Building the Kantorovich potential of four electrons on 8 sites of a honeycomb lattice

A finite lattice model has four electrons, at most one per site. Along two unit vectors at 60°, the sites are A (4,0), B (3,1), C (0,2), D (1,2), E (3,2), F (1,3), G (2,3), H (2,4):

        A
       B
  C D   E
     F G
        H

The softened Coulomb pair energy 200/√(r² + 2) is rounded to w = 115, 89, 82, 67, 60, 53 at squared distances r² = 1, 3, 4, 7, 9, 12. The mean occupations are ρ = A 0.1, B 0.7, C 0.1, D 0.7, E 0.7, F 0.7, G 0.8, H 0.2. A plan is a mixture of configurations (lists of occupied sites) with these means, and V is the least mean repulsion of any plan. No quantum state with these occupations has less.

The pair energies are
    B  C   D   E   F   G   H
A 115 53  67  89  60  67  53
B     67  89 115  82  89  67
C        115  60  89  67  53
D             82 115  89  67
E                 89 115  89
F                    115  89
G                        115

Given any potential u on the sites, call a configuration's repulsion minus its sum of u its net energy. If c is the lowest of the 70 net energies, averaging gives V ≥ c + Σ u_i ρ_i. Start from the Hartree potential Σ_{j≠i} w_ij ρ_j, rounded: u = A 301, B 303, C 301, D 303, E 325, F 325, G 322, H 321. The lowest are ACEH, ACFH, with c = 397 − 301 − 301 − 325 − 321 = −851, so V ≥ −851 + 1261.2 = 410.2.

If every lowest configuration has at most k electrons in a set S, but ρ(S) > k, raising u on S by δ gains δ(ρ(S) − k), until a fuller configuration ties. Each step scans many sets for an S with a large gain. It lists the configurations that are lowest, then one that ties with them soonest and its present net energy.
1. S = BDEFG has ρ = 3.6 but gets 1 from ACEH, ACFH. ACEF has 2 there, at 440 − 301 − 301 − 325 − 325 = −812, so δ = 39. Now u = (301, 342, 301, 342, 364, 364, 361, 321), c = −890, V ≥ 511.6.
2. S = BDEFG has ρ = 3.6 but gets at most 2 from ACEF, ACEH, ACFH. ADEF has 3 there, at 502 − 301 − 342 − 364 − 364 = −869, so δ = 21. Now u = (301, 363, 301, 363, 385, 385, 382, 321), c = −932, V ≥ 545.2.
3. S = BDG has ρ = 2.2 but gets at most 1 from ACEF, ADEF, BCEF. BDEF has 2 there, at 572 − 363 − 363 − 385 − 385 = −924, so δ = 8. Now u = (301, 371, 301, 371, 385, 385, 390, 321), c = −940, V ≥ 554.8.
4. S = EFGH has ρ = 2.4 but gets 2 from ADEF, BCEF, BDEF. BEFH has 3 there, at 531 − 371 − 385 − 385 − 321 = −931, so δ = 9. Now u = (301, 371, 301, 371, 394, 394, 399, 330), c = −958, V ≥ 558.4.
5. S = G has ρ = 0.8 but gets none from ADEF, BCEF, BDEF, BEFH, DEFH. ADEG has 1 there, at 509 − 301 − 371 − 394 − 399 = −956, so δ = 2. Now u = (301, 371, 301, 371, 394, 394, 401, 330), c = −958, V ≥ 560.
6. S = EFG has ρ = 2.2 but gets 2 from ADEF, ADEG, BCEF, BCFG, BDEF, BDEG, BDFG, BEFH, DEFH. AEFG has 3 there, at 535 − 301 − 394 − 394 − 401 = −955, so δ = 3. Now u = (301, 371, 301, 371, 397, 397, 404, 330), c = −964, V ≥ 560.6.

The lowest configurations can now be mixed into ρ, and such a plan attains the bound:
probability | configuration | repulsion | sum of u
0.3 | BDEG | 89 + 115 + 89 + 82 + 89 + 115 = 579 | 1543
0.3 | BDFG | 89 + 82 + 89 + 115 + 89 + 115 = 579 | 1543
0.1 | AEFG | 89 + 60 + 67 + 89 + 115 + 115 = 535 | 1499
0.1 | BEFH | 115 + 82 + 67 + 89 + 89 + 89 = 531 | 1495
0.1 | CEFG | 60 + 89 + 67 + 89 + 115 + 115 = 535 | 1499
0.1 | DEFH | 82 + 115 + 67 + 89 + 89 + 89 = 531 | 1495
Hence V = 0.3·579 + 0.3·579 + 0.1·535 + 0.1·531 + 0.1·535 + 0.1·531 = 560.6, which is 69.95 below the mean field, Σ_{i<j} w_ij ρ_i ρ_j = 630.55. Relative to that 69.95, the gap was 215% initially, 70% after step 1, 8.3% after step 3 and 0.86% after step 5.

Since c doesn't depend on ρ, the same u is a tangent bound for every other density:
charge moved | tangent bound | exact | an optimal plan
0.1 from H to A | 560.6 − 0.1·29 = 557.7 | 557.7 | 0.3 BDEG + 0.3 BDFG + 0.2 AEFG + 0.1 BCEF + 0.1 DEFH
0.1 from H to E | 560.6 + 0.1·67 = 567.3 | 567.3 | 0.3 BDEG + 0.2 BDFG + 0.2 DEFG + 0.1 AEFG + 0.1 BCEF + 0.1 BEFH
0.3 from G to E | 560.6 − 0.3·7 = 558.5 | 558.5 | 0.3 BDEG + 0.2 BDEF + 0.1 AEFG + 0.1 BCEF + 0.1 BEFH + 0.1 DEFG + 0.1 DEFH
0.4 from E to H | 560.6 − 0.4·67 = 533.8 | 536.9 | 0.3 BDGH + 0.2 BDFG + 0.2 DEFH + 0.1 AEFG + 0.1 BCFG + 0.1 BFGH